A Landau-level droplet of eight spin-polarized fermions at L = 66 with V₁, V₃ and V₅ repulsion: bounds from smaller clusters

Eight spin-polarized fermions in the plane are restricted to one Landau level, with orbitals of angular momentum 0, 1, 2, … and total angular momentum L = 66, which leaves 7,564 states. A pair of relative angular momentum m (odd) has the energy V_m = 1 at m = 1, 0.5 at m = 3, 0.25 at m = 5 and 0 beyond. Bound the least interaction energy E.

Bounds are rounded outwards (lower ones down, upper ones up), the certificate's constant down, and the first term of each S(x) up. Gaps come from the printed numbers.

The energy is Σ V_m n_m, where n_m ≥ 0 is the mean number of pairs with that m, so conditions on the n_m bound it from below. The m of the 28 pairs sum to 8/2 times the part of L that isn't in the centre of mass, so Σ m n_m ≤ 8·66/2 = 264, a mean m ≤ 66/7. That allows n₇ = 28, so it gives only E ≥ 0.

The guiding-centre structure factor at wave number √x is a mean square. Averaged over directions, that says S(x) = 4 exp(x/2) + Σ n_m L_m(x) ≥ 0, with Laguerre's L_m. With the first term rounded up, that optimum has S(0.5) ≈ 5.14 + 28·(−0.518) ≈ −9.4. Imposing it at 19 points up to x = 5 gives 3.86, at n₁ ≈ 2.30, n₃ ≈ 3.14, n₇ ≈ 15.67, n₁₉ ≈ 1.06 and n₂₁ ≈ 5.83 (rounded afterwards). The rounded certificate is V_m ≥ 0.6153 − 0.036 m + 0.55 L_m(0.4) + 0.207 L_m(0.5) + 0.00643 L_m(3) for m = 1, 3, …, 65, so E ≥ 28·0.6153 − 0.036·264 − 0.55·4.89 − 0.207·5.14 − 0.00643·17.93 ≥ 3.85. The unrounded certificate, which isn't printed, proves the stronger 3.86.

Clusters give another bound. Let e_k(M) be the least energy of k particles with angular momentum M. Any k of the eight have the same energy per pair as the whole, and a mean internal M ≤ 66(k − 1)/7, so the lower convex hull of e_k over all M ≤ 66 bounds that energy. Only M near the mean are listed, but the hull also takes in the others, bounded by diagonalization or by the hull for k − 1.
k = 3, mean M ≤ 132/7: for M = 14 to 23, e₃ ≥ 0.4657, 0.1751, 0.1751, 0.1751, 0.0368, 0.0368, 0.0368, 0, 0, 0. The hull rests on M = 18 and 21, so E ≥ (28/3)·[(5/7)·0.0368 + (2/7)·0] ≥ 0.24.
k = 4, mean M ≤ 198/7: for M = 24 to 33, e₄ ≥ 0.8183, 0.8183, 0.5164, 0.5164, 0.5011, 0.5011, 0.258, 0.258, 0.258, 0.258. The hull rests on M = 26 and 30, so E ≥ (28/6)·[(3/7)·0.5164 + (4/7)·0.258] ≥ 1.72.

From above, the best single configuration, in the orbitals 1, 2, 8, 9, 10, 11, 12, 13, has n₁, n₃, …, n₁₅ ≈ 3.00, 5.28, 2.58, 3.03, 3.36, 2.44, 1.37, 1.22 and, from all its unrounded n_m, E ≤ 6.29. Diagonalization gives 1.88, 5.03, 4.11, 3.89, 2.75, 1.89, 1.55, 1.50 and E ≤ 5.43.
bound | largest matrix | E ≥ | gap/5.43 | time
pairs | 1 | 0.00 | 100% | –
pairs and S(x) | 1 | 3.86 | 29% | 0.2 s
k = 3 | 44 | 0.24 | 96% | 10 ms
k = 4 | 321 | 1.72 | 68% | 80 ms

For L = 63 to 68, the best of these methods, rerun at each L, put E in [4.29, 5.81], [4.15, 5.65], [4.01, 5.61], [3.86, 5.43], [3.72, 5.36], [3.58, 5.24].